Local energies of the spin-½ XYZ J₁–J₂ chain

Each site n ∈ ℤ has a spin Sₙ of length ½ (ħ = 1), and

H = Σₙ [SˣₙSˣₙ₊₁ + 0.25 SʸₙSʸₙ₊₁ + 2 SᶻₙSᶻₙ₊₁ + 1.5 SˣₙSˣₙ₊₂ + 0.375 SʸₙSʸₙ₊₂ + 3 SᶻₙSᶻₙ₊₂].

Bound the ground-state energy per site, e, by Barta's inequality with Jastrow functions.

Bounds are rounded outwards (lower ones down, upper ones up). Gaps come from the printed bounds.

No pattern of turns by π about z, repeating every one or two sites, makes all off-diagonal elements negative. So replace each by minus its size, which gives an energy e′ ≤ e. The gaps below include e − e′. The ground state is then nonnegative, so for any ψ > 0, e′ is an average of the local energy Hψ/ψ per site over configurations, and at least its minimum.

For ψ = 1 the local energy is 0.78125 on the repeated pattern ↑, −0.34375 on ↑↓, −1.09375 on ↑↑↓, −0.625 on ↑↑↑↓ and −1.46875 on ↑↑↓↓, and a search of all patterns finds nothing lower than −1.46875.

For ψ = Πₙ u^(2 SᶻₙSᶻₙ₊₁) v^(2 SᶻₙSᶻₙ₊₂), lowering Sᶻₙ and lowering Sᶻₙ₊₁ multiplies ψ by u^(−2Sᶻₙ₋₁ − 2Sᶻₙ₊₂) v^(−2Sᶻₙ₋₂ − 2Sᶻₙ₋₁ − 2Sᶻₙ₊₂ − 2Sᶻₙ₊₃); lowering Sᶻₙ and raising Sᶻₙ₊₁, by u^(−2Sᶻₙ₋₁ + 2Sᶻₙ₊₂) v^(−2Sᶻₙ₋₂ + 2Sᶻₙ₋₁ − 2Sᶻₙ₊₂ + 2Sᶻₙ₊₃); lowering Sᶻₙ and lowering Sᶻₙ₊₂, by u^(−2Sᶻₙ₋₁ − 4Sᶻₙ₊₁ − 2Sᶻₙ₊₃) v^(−2Sᶻₙ₋₂ − 2Sᶻₙ₊₄); lowering Sᶻₙ and raising Sᶻₙ₊₂, by u^(−2Sᶻₙ₋₁ + 2Sᶻₙ₊₃) v^(−2Sᶻₙ₋₂ + 2Sᶻₙ₊₄) (with the values before the move).

pattern | local energy | at u = 6/7, v = 5/7
↑ | 1.25 − 0.28125u⁻⁴v⁻² − 0.1875u⁻²v⁻⁴ | −0.7517
↑↓ | 0.25 − 0.3125u²v⁻⁴ − 0.28125u⁴v⁻² | −0.9296
↑↑↓ | −5/12 − (29/96)v² − 0.375u² | −0.8463
↑↑↑↓ | −0.25 − (9/64)v⁻² − (15/64)v² | −0.6452
↑↑↓↓ | −0.75 − 0.15625u⁻²v⁴ − 0.46875v² − 0.09375u²v⁴ | −1.06245

Each piece of the local energy depends on at most seven consecutive spins, so a configuration is a path through overlapping words, and the lowest is a cycle. The table shows a few, including the lowest from a search of them all, the pattern ↑↑↓↓, so e ≥ −1.0625.

A matrix-product state of bond dimension 32 gives e ≤ −0.831. Each row below optimizes one factor for every product of z components of its type and of even degree. The factors printed above were simplified, so a row of the same type can do better. A gap is the distance to −0.831 as a fraction of |e| ≈ 0.831.

products | factors | e ≥ | gap | some lowest patterns | time
pairs, distance ≤ 1 | 1 | −1.461 | 76% | ↑↑↓↓ | 0.01 s
pairs, distance ≤ 2 | 2 | −1.039 | 25% | ↑, ↑↓, ↑↑↓↓ | 0.02 s
pairs, distance ≤ 3 | 3 | −1.033 | 24% | ↑, ↑↓, ↑↑↓↓ | 0.02 s
pairs, distance ≤ 4 | 4 | −0.990 | 19% | ↑, ↑↓, ↑↑↓↓ | 0.03 s
pairs, distance ≤ 5 | 5 | −0.990 | 19% | ↑, ↑↓, ↑↑↓↓ | 0.1 s
pairs, distance ≤ 6 | 6 | −0.978 | 18% | ↑, ↑↓, ↑↑↓↓ | 0.6 s
degree ≤ 4, distance ≤ 5 | 15 | −0.949 | 14% | ↑↑↓↓, ↑↑↑↑↑↓, ↑↓↑↓↓↓ | 0.4 s
degree ≤ 4, distance ≤ 6 | 26 | −0.920 | 11% | ↑↑↑↓, ↑↑↓↓, ↑↑↑↑↓ | 3 s

So local energies and that state give −0.920 ≤ e ≤ −0.831. The lower bound comes from the optimized factors of the row “degree ≤ 4, distance ≤ 6”, by a separate certificate that is not printed. For comparison, locally translation-invariant density matrices on seven spins give e ≥ −0.885 (0.4 s), a gap of 0.054, which is 1.6 times narrower than the 0.089 of local energies. Altogether, with those density matrices, −0.885 ≤ e ≤ −0.831.